Ground-state bootstrap of a loop of three Josephson junctions

Superconducting islands 1 and 2 and the ground, 0, are joined by the junctions 1–0 (two pairs at a time), 1–2 (flux phase π) and 2–0. A junction of the default area, 1, has capacitance C and Josephson energy 4, in units of e²/2C. A further capacitance 0.5C joins 1–2. H = 4nᵀc⁻¹n + V, where c is the capacitance matrix in units of C, nⱼ = −i ∂/∂φⱼ counts Cooper pairs, with no cut-off, and
  V = −4 cos φ₂ − 4 cos 2φ₁ + 4 cos(φ₁ − φ₂).
Bound the ground energy E₀ on both sides.

Bounds, including derived ones, are rounded outwards (lower ones down, upper ones up). Gaps and growth factors come from the printed numbers.

Here c = [2.5, −1.5; −1.5, 2.5], so the charging energy is 2.5n₁² + 3n₁n₂ + 2.5n₂². The ground state is invariant under (φ₁, φ₂) → (−φ₁, −φ₂). For an angle θ, write i[H, θ] = 2κm with [θ, m] = i, and V′ = i[m, V]. The stationarity of m sin tθ is the recursion 2κt⟨m cos tθ m⟩ = ⟨V′ sin tθ⟩ − ½κt³⟨cos tθ⟩. For instance, at t = 1:
  θ = 2φ₁: κ = 10, m = 0.5n₁ + 0.3n₂, V′ = 1.2 sin φ₂ + 4 sin 2φ₁ − 0.8 sin(φ₁ − φ₂)
    ⟨m cos θ m⟩ = 0.1 − 0.25⟨cos 2φ₁⟩ − 0.02⟨cos(φ₁ + φ₂)⟩ − 0.03⟨cos(2φ₁ + φ₂)⟩ + 0.03⟨cos(2φ₁ − φ₂)⟩ − 0.1⟨cos 4φ₁⟩ + 0.02⟨cos(3φ₁ − φ₂)⟩
  θ = φ₁ − φ₂: κ = 2, m = 0.5n₁ − 0.5n₂, V′ = −2 sin φ₂ + 4 sin 2φ₁ − 4 sin(φ₁ − φ₂)
    ⟨m cos θ m⟩ = −0.5 + 0.25⟨cos φ₁⟩ + 0.5⟨cos(φ₁ + φ₂)⟩ − 0.25⟨cos(φ₁ − φ₂)⟩ − 0.25⟨cos(φ₁ − 2φ₂)⟩ − 0.5⟨cos(3φ₁ − φ₂)⟩ + 0.5⟨cos(2φ₁ − 2φ₂)⟩
  θ = φ₂: κ = 2.5, m = 0.6n₁ + n₂, V′ = 4 sin φ₂ + 4.8 sin 2φ₁ + 1.6 sin(φ₁ − φ₂)
    ⟨m cos θ m⟩ = 0.4 − 0.16⟨cos φ₁⟩ − 0.25⟨cos φ₂⟩ − 0.4⟨cos 2φ₂⟩ − 0.48⟨cos(2φ₁ + φ₂)⟩ + 0.48⟨cos(2φ₁ − φ₂)⟩ + 0.16⟨cos(φ₁ − 2φ₂)⟩

For a real periodic F, H is the local energy ε = (H exp F)/exp F plus a positive form in the operators ∂ⱼ − ∂ⱼF. Take
  F = 0.6 cos φ₂ + 0.3 cos 2φ₁ − 0.8 cos(φ₁ − φ₂)
  ∂₁F = −0.6 sin 2φ₁ + 0.8 sin(φ₁ − φ₂)
  ∂₂F = −0.6 sin φ₂ − 0.8 sin(φ₁ − φ₂)
  ε = −1.54 + 0.48 cos φ₁ − 2.5 cos φ₂ − cos 2φ₁ + 0.48 cos(φ₁ + φ₂) + 2.4 cos(φ₁ − φ₂) + 0.45 cos 2φ₂ + 0.54 cos(2φ₁ + φ₂) − 0.54 cos(2φ₁ − φ₂) − 0.48 cos(φ₁ − 2φ₂) + 0.45 cos 4φ₁ − 0.48 cos(3φ₁ − φ₂) + 0.64 cos(2φ₁ − 2φ₂)
A sum of squares proves ε ≥ −6.6, so E₀ ≥ −6.6.

At level L, an operator O combines products of up to L of V's exponentials, and of up to L − 1 with one nⱼ. Every state has ⟨O†O⟩ ≥ 0, and the ground state is stationary and has ⟨O†[H, O]⟩ ≥ 0 too. The least and greatest ⟨H⟩ that they allow bound E₀, by exactly checked semidefinite duals. The gap is from the lower bound to the best trial energy, relative to the energy gained from V, −E₀ ≈ 5.54.

L | operators | lower, from ⟨O†O⟩ alone | lower | upper | gap | seconds
1 | 9 | −6.56 | −6.24 | none | 0.13 | 0.07
2 | 39 | −5.550 | −5.5416 | −0.53 | 9.4×10⁻⁴ | 0.6
3 | 103 | −5.5380 | −5.536460 | −3.45 | 1.6×10⁻⁵ | 13

Trial states give E₀ ≤ −4.74 (a product state) and E₀ ≤ −5.536373 (all |nⱼ| ≤ 15). With constraints left out at level 2:

restriction | lower | distance from the best trial energy grows by
only multiples of one term's angle | −5.582 | ×8.7
no product of two exponentials | −5.625 | ×17
no new operator uses 2φ₁ | −5.578 | ×8.0
no new operator uses φ₁ − φ₂ | −5.622 | ×16
no new operator uses φ₂ | −5.633 | ×18

The constraints bound other means too. The last two columns are uncertified.

mean of | certified at level 2, with ⟨H⟩ ≤ the trial energy | an optimum of ⟨O†O⟩ ≥ 0 at level 1 | product state
cos 2φ₁ | [0.4742, 0.4816] | 0.55 | 0.50
cos(φ₁ − φ₂) | [−0.8063, −0.7988] | −0.80 | −0.66
cos φ₂ | [0.7775, 0.7869] | 0.78 | 0.79
n₁² | [0.847, 0.876] | 0.60 | 0.69
n₁n₂ | [−0.400, −0.386] | −0.31 | 0 within 10⁻⁴
n₂² | [0.691, 0.707] | 0.56 | 0.53

O = −0.4 sin φ₂ − sin(φ₁ − φ₂) has zero mean, ⟨O[H, O]⟩ ≤ 2.229 and ⟨O²⟩ ≥ 0.465, so E₁ − E₀ ≤ 4.794 (diagonalization gives 4.438). Second-order perturbation theory gives −8.00, which is provably too low. The harmonic approximation min V + ½Σω, with min V ≈ −12 and ω ≈ 5.04, 9.52, gives −4.72, which is provably too high.